Free energy of the three-level solid-on-solid model on the edge-decorated triangular lattice

The infinite edge-decorated triangular lattice has sites A, B, C and D in each cell (x,y). The bonds are A–B, A–B(−1,0), B–C, B–C(1,−1), B–D, B–D(0,−1) and their translates, where a bare letter means cell 0. Each site has a height h = 0 to 2, with steps gᵢⱼ = |hᵢ − hⱼ|, and eᵢ is 1 at either wall (h = 0 or 2) and 0 between them. The Boltzmann weight has a factor (2/5)^gᵢⱼ for each bond and (2/3)^eᵢ for each site. Z sums these weights on a box of N sites with free boundaries. Bound p = lim (ln Z)/N, which is −βf per site.

Bounds are rounded outwards (lower ones down, upper ones up), and the gaps between them come from the printed numbers.

Give the states 0, 1, 2 independent probabilities (1/11, 9/11, 1/11) on A, C and D; (1/109, 107/109, 1/109) on B. By Gibbs–Bogoliubov, p is at least any state's entropy plus its mean log weight, here 0.4762 + 0.2952 ln(2/5) + 0.1410 ln(2/3), so p ≥ 0.1485.

Order the sites by y, then x, then letter, and write the weight as a product of one factor W per site, which depends on that site and on a few earlier ones, its shield. Summing over the last site turns its W into a number R(shield), and so on backwards, so each site multiplies Z by between min R and max R. Moving a positive factor from some sites in one W to their translates in another leaves p unchanged, and can make R more even. Each site is numbered 0, and its shield 1, 2, … is the first k of its list, but always includes those before the semicolon, with which it interacts.
A: B(−1,0); C(1,−1), D(0,−1), D(−1,0), C(2,−1), D(1,−1), C(3,−1)
B: A, C(1,−1), D(0,−1); D(−1,0), C(2,−1), D(1,−1), C(3,−1)
C: B; D(−1,0), C(−1,0), D(−2,0), C(2,−1), D(1,−1), C(−2,0)
D: B; C, D(−1,0), C(2,−1), D(1,−1), C(3,−1), D(2,−1)
Shield states are listed up to reflecting the heights.

With nothing moved, only the sites that interact with site 0 matter.
A: W = (2/5)^g₀₁ · (2/3)^e₀, so R(0) = 2/3 + 2/5 + 8/75 = 88/75, R(1) = 2×4/15 + 1 = 23/15.
B: W = (2/5)^(g₀₁ + g₀₂ + g₀₃) · (2/3)^e₀, so R(000) = 0.6667 + 0.0640 + 0.0027 = 0.7334, R(001) = R(010) = R(100) = 0.2667 + 0.1600 + 0.0068 = 0.4335, R(002) = R(020) = R(022) = 0.10667 + 0.06400 + 0.01707 ≈ 0.1877, R(011) = R(101) = R(110) = 0.10667 + 0.40000 + 0.01707 ≈ 0.5237, R(012) = R(021) = R(102) = 2×0.04267 + 0.16000 ≈ 0.2453, R(111) = 2×0.0427 + 1 ≈ 1.085.
C: W = (2/5)^g₀₁ · (2/3)^e₀, so R(0) = 2/3 + 2/5 + 8/75 = 88/75, R(1) = 2×4/15 + 1 = 23/15.
D: W = (2/5)^g₀₁ · (2/3)^e₀, so R(0) = 2/3 + 2/5 + 8/75 = 88/75, R(1) = 2×4/15 + 1 = 23/15.
Hence, rounding outwards, 88/75 × 0.1877 × 88/75 × 88/75 ≤ e^(4p) ≤ 23/15 × 1.086 × 23/15 × 23/15, and −0.299 ≤ p ≤ 0.342.

At k = 1, move factors from 1 of A to 0 of B; 1 of B to 0 of A; 2 of B to 0 of C; 3 of B to 0 of D; 1 of C to 0 of B and 1 of D to 0 of B.
A: W = (2/5)^g₀₁ · (2/3)^e₀ · (8/5)^e₁ · (1/2)^e₀, so R(0) = 8/15 + 16/25 + 32/375 = 472/375, R(1) = 2×2/15 + 1 = 19/15.
B: W = (2/5)^(g₀₁ + g₀₂ + g₀₃) · (2/3)^e₀ · (5/8)^(3e₀) · 2^(e₁ + e₂ + e₃), so R(000) = 1.302 + 0.512 + 0.005 = 1.819, R(001) = R(010) = R(100) = 0.2604 + 0.6400 + 0.0067 = 0.9071, R(002) = R(020) = R(022) = 0.20833 + 0.51200 + 0.03333 ≈ 0.7537, R(011) = R(101) = R(110) = 0.0521 + 0.8000 + 0.0083 = 0.8604, R(012) = R(021) = R(102) = 2×0.04167 + 0.64000 ≈ 0.7233, R(111) = 2×0.0104 + 1 ≈ 1.021.
C: W = (2/5)^g₀₁ · (2/3)^e₀ · (1/2)^e₀ · (8/5)^e₁, so R(0) = 8/15 + 16/25 + 32/375 = 472/375, R(1) = 2×2/15 + 1 = 19/15.
D: W = (2/5)^g₀₁ · (2/3)^e₀ · (1/2)^e₀ · (8/5)^e₁, so R(0) = 8/15 + 16/25 + 32/375 = 472/375, R(1) = 2×2/15 + 1 = 19/15.
Hence, rounding outwards, 472/375 × 0.7233 × 472/375 × 472/375 ≤ e^(4p) ≤ 19/15 × 1.820 × 19/15 × 19/15, and 0.091 ≤ p ≤ 0.328.

Next, arbitrary moved factors are optimized for each side separately, the lower one by a local search. The upper bound is then the Markov entropy decomposition, which replaces the entropy per site by that of a site given its shield. Gaps are relative to Δ = p + 0.3934, the gain over uniformly random states, which is 0.552 at the midpoint of the best bounds.
k | shield states | p ≥ | p ≤ | gap/Δ | time
1 | 20 | 0.155 | 0.225 | 13% | 0.2 s
2 | 29 | 0.156 | 0.182 | 4.7% | 0.2 s
3 | 56 | 0.1582 | 0.1653 | 1.3% | 0.2 s
4 | 164 | 0.1584 | 0.1628 | 0.80% | 0.3 s
5 | 488 | 0.1587 | 0.1609 | 0.40% | 0.7 s
6 | 1,460 | 0.15897 | 0.15923 | 0.047% | 4 s
7 | 4,376 | 0.15898 | 0.15921 | 0.042% | 21 s

The Bethe approximation, 0.15901, is not excluded by the bounds. At k = 5, the upper bound is 0.342 with nothing moved, 0.2247 with one-site factors, 0.1642 with pairs and 0.1609 with triples, as with all factors.

The local distribution that attains the k = 7 upper bound has, uncertified, ⟨gᵢⱼ⟩ = 0.219 and ⟨eᵢ⟩ = 0.171, against 0.197 and 0.141 in the product state. With the weight (2/3)^(eᵢ) changed to w^(eᵢ), w = 40/63 gives p ≤ 0.15113 and w = 7/10 gives p ≤ 0.16786. As p is convex in ln w, with slope ⟨eᵢ⟩, chords to p ≥ 0.15898 prove 0.160 ≤ ⟨eᵢ⟩ ≤ 0.183, averaged over sites.